A conformal image of the disc, of degree 8

The region is the image of |z| < 1 under f = z + z²/10 − z³/15 + z⁶/30 − z⁷/70 + 3z⁸/80. Bound the lowest eigenvalue λ of the continuum −∇² with a hard wall.

Bounds are rounded outwards (lower ones down, upper ones up). Gaps and percentages come from the printed bounds.

Here f′ = 1 + z/5 − z²/5 + z⁵/5 − z⁶/10 + 3z⁷/10, and 1/5 + 1/5 + 1/5 + 1/10 + 3/10 ≤ 1, so Re f′ > 0 and f is one-to-one, though the wall has a cusp wherever f′ vanishes on the rim. Pulled back to the disc, with z = r exp(iθ), the problem is −∇²ψ = λ|f′|²ψ. The area is π(1 + 1/50 + 1/75 + 1/150 + 1/700 + 9/800) ≤ 1.05268π, so with j = 2.4048255…, Faber–Krahn gives λ ≥ j²/1.05268 ≥ 5.493. The trial state 1 − r² gives λ ≤ 1/(1/6 + 1/600 + 1/1500 + 1/8400 + 1/50400 + 1/8000) ≤ 5.908. The torsion function solves −∇²w₁ = |f′|² term by term:

source | term of w₁ | ∫source×w₁/π
1 | (1 − r²)/4 | 269/2100
r²/25 | (1 − r⁴)/400 | 0.001716
r⁴/25 | (1 − r⁶)/900 | 0.000860
r¹⁰/25 | (1 − r¹²)/3600 | 0.000247
r¹²/100 | (1 − r¹⁴)/19600 | 0.000046
9r¹⁴/100 | 9(1 − r¹⁶)/25600 | 0.000325
2r/5 × cos θ | (r − r³)/20 × cos θ | 0.001461
−2r³/25 × cos θ | −(r − r⁵)/300 × cos θ | −0.000144
−r¹¹/25 × cos θ | −(r − r¹³)/4200 × cos θ | −0.000015
−3r¹³/50 × cos θ | −3(r − r¹⁵)/11200 × cos θ | −0.000017
−2r²/5 × cos 2θ | −(r² − r⁴)/30 × cos 2θ | 0.000528
3r¹²/25 × cos 2θ | (r² − r¹⁴)/1600 × cos 2θ | −0.000026
−2r⁷/25 × cos 3θ | −(r³ − r⁹)/900 × cos 3θ | 0.000002
2r⁶/25 × cos 4θ | (r⁴ − r⁸)/600 × cos 4θ | 0.000004
r⁸/25 × cos 4θ | (r⁴ − r¹⁰)/2100 × cos 4θ | 0.000001
2r⁵/5 × cos 5θ | (r⁵ − r⁷)/60 × cos 5θ | 0.000060
−r⁷/25 × cos 5θ | −(r⁵ − r⁹)/1400 × cos 5θ | −0.000004
−3r⁹/25 × cos 5θ | −(r⁵ − r¹¹)/800 × cos 5θ | −0.000010
−r⁶/5 × cos 6θ | −(r⁶ − r⁸)/140 × cos 6θ | 0.000007
3r⁸/25 × cos 6θ | 3(r⁶ − r¹⁰)/1600 × cos 6θ | −0.000003
3r⁷/5 × cos 7θ | 3(r⁷ − r⁹)/160 × cos 7θ | 0.000078

The last column adds up to m₁ ≤ 0.13322. The disc with the same torsional rigidity πm₁ has a lower level (Kohler-Jobin), so λ ≥ j²/√(8m₁) ≥ 5.6019. Iterate −∇²wₙ₊₁ = |f′|²wₙ exactly, with mₙ = ∫|f′|²wₙ/π and m₀ = area/π. Then wₙ has the energy m₂ₙ₋₁/m₂ₙ, an upper bound, and the variance m₂ₙ₋₂/m₂ₙ − (m₂ₙ₋₁/m₂ₙ)². From below, Payne–Rayner's (∫ψ)² ≥ (4π/λ)∫ψ² gives λ²ⁿ⁺¹ ≥ 4/m₂ₙ, and Temple can use λ₂ ≥ 10.9, twice Faber–Krahn's bound (Krahn–Szegő).

n | m₂ₙ₋₁ | m₂ₙ | variance | Payne–Rayner | Temple | upper | Temple's gap/upper | time so far
1 | 0.13321087 | 0.022681276 | 11.92 | 5.6078 | 3.502 | 5.874 | 40% | 5 ms
2 | 0.0039882104 | 0.00070498679 | 0.17 | 5.6334 | 5.624 | 5.6572 | 0.59% | 40 ms
3 | 0.00012474048 | 2.2075786×10⁻⁵ | 0.0061 | 5.6384 | 5.6494 | 5.6506 | 0.021% | 0.1 s

The best mixtures of the first two, three and four iterates put λ in [5.635, 5.652], [5.650235, 5.650293] and [5.650286, 5.650288]. Against the last upper bound, Faber–Krahn is 2.8% too low, and Kohler-Jobin 0.86%.